XY chain of seven spins with a mode that stretches one bond and shortens another

With Pauli matrices X, Y, Z, and no cut-off on the quanta, whose energy is the unit,
H = h + a†a + gV(a + a†), g = 0.4,
h = −0.5(X₁X₂ + Y₁Y₂ + X₂X₃ + Y₂Y₃ + X₃X₄ + Y₃Y₄ + X₄X₅ + Y₄Y₅ + X₅X₆ + Y₅Y₆ + X₆X₇ + Y₆Y₇),
V = −X₅X₆ − Y₅Y₆ + X₆X₇ + Y₆Y₇.
Enclose the lowest energy E.

Bounds are rounded outwards (lower ones down, upper ones up). Gaps come from the printed numbers.

h has the lowest level −4.027. With |A|² = A†A, dropping |a + gV|² leaves h − 0.16V² ≥ −4.811, where
V² = 4 − 2(Z₅Z₆ + X₅X₇ + Y₅Y₇ + Z₆Z₇).
The bound ignores the commutators
C = [h, V] = i(X₄Z₅Y₆ − Y₄Z₅X₆) − 2i(X₅Z₆Y₇ − Y₅Z₆X₇),
D = [V, C] = 2(X₄X₅ + Y₄Y₅) + 4(X₅X₆ + Y₅Y₆ + X₆X₇ + Y₆Y₇) − 2(X₄Z₅Z₆X₇ + Y₄Z₅Z₆Y₇),
C†C = 10 − 2Z₄Z₆ − 8Z₅Z₇ + 4(X₄X₅X₆X₇ + X₄Y₅X₆Y₇ + Y₄X₅Y₆X₇ + Y₄Y₅Y₆Y₇).

Eigenstates have ⟨[H, Va]⟩ = ⟨(C − V)a − gV²⟩ = 0. Adding cg times this and its adjoint turns the square into |a + g(1 − c)V − gcC|², and leaves h − g²[(1 + c²)V² − c(1 − c)D + c²C†C]. Its lowest level, a lower bound on E for any c, is at least −4.651 at c = 0.1, −4.611 at 0.15, −4.597 at 0.2, −4.612 at 0.25 and −4.657 at 0.3 (near the best of eleven values tried, 60 ms in all). For c = 0.2 the operator is
h − 0.1664V² + 0.0256D − 0.0064C†C = −0.7296 − 0.5(X₁X₂ + Y₁Y₂ + X₂X₃ + Y₂Y₃ + X₃X₄ + Y₃Y₄) − 0.4488(X₄X₅ + Y₄Y₅) + 0.0128Z₄Z₆ − 0.3976(X₅X₆ + Y₅Y₆ + X₆X₇ + Y₆Y₇) + 0.3328(Z₅Z₆ + X₅X₇ + Y₅Y₇ + Z₆Z₇) + 0.0512Z₅Z₇ − 0.0256(X₄X₅X₆X₇ + X₄Y₅X₆Y₇ + Y₄X₅Y₆X₇ + Y₄Y₅Y₆Y₇) − 0.0512(X₄Z₅Z₆X₇ + Y₄Z₅Z₆Y₇).

The adiabatic bound works with the coordinate q = (a + a†)/2 instead. The zero-point energy of an oscillator of frequency κ gives a†a ≥ (1 − κ²)q² − (1 − κ)/2, and what is left can be minimized at each q. The lowest level of h + 0.8qV is concave in q, so it lies above its chords, and its slope is at most 2.32 in size. At q = −1.4, −1.2, …, 1.4 it is at least −6.164, −5.768, −5.387, −5.026, −4.693, −4.401, −4.17, −4.028, −4.007, −4.127, −4.371, −4.696, −5.07, −5.469, −5.885. With κ = 0.25 the worst piece is −3.582 + 1.805q + 0.9375q² − 0.375, at q ≈ −0.963, so E ≥ −4.826. A finer and wider grid gives −4.825 at κ = 0.25, and a coherent state at q = −0.9 gives E ≤ −4.393.

Ritz gives −4.294 with 1 quantum, −4.406 with 2, −4.4742 with 4 and −4.4809871 with 8. From below, E ≥ x if every 128×128 pivot Fₙ = h + n − x − (n + 1)g²VFₙ₊₁⁻¹V is positive, where a completed square shows Fₙ ≥ n/2 for large n. With that and Ritz at 19 quanta, E is in [−4.4809939, −4.4809937] (0.4 s). Relative to the shift from h's level (≈ 0.454) the gaps are 73% (square), 26% (commutator) and 76% (adiabatic).

uncertified means | h | V² | D | C†C
lowest level at c = 0 | −3.92 | 5.58 | 13.35 | 11.98
at c = 0.2 | −3.84 | 5.94 | 12.09 | 12.31
Ritz state, with ⟨a†a⟩ ≈ 0.63 | −3.67 | 6.05 | 10.64 | 15.77

As g varies, with the lower bounds on the left:
g | square | commutator (c) | adiabatic (κ) | E | coherent state
0.1 | −4.070 | −4.054 (0.2) | −4.107 (0.9) | [−4.045, −4.044] | −4.030
0.2 | −4.202 | −4.140 (0.2) | −4.244 (0.7) | [−4.103, −4.102] | −4.045
0.3 | −4.440 | −4.305 (0.2) | −4.462 (0.45) | [−4.226, −4.225] | −4.118
0.4 | −4.811 | −4.597 (0.2) | −4.825 (0.25) | [−4.481, −4.480] | −4.393
0.6 | −6.052 | −5.810 (0.15) | −6.174 (0.1) | [−5.720, −5.719] | −5.696
0.8 | −8.048 | −7.884 (0.1) | −8.301 (0.05) | [−7.821, −7.820] | −7.812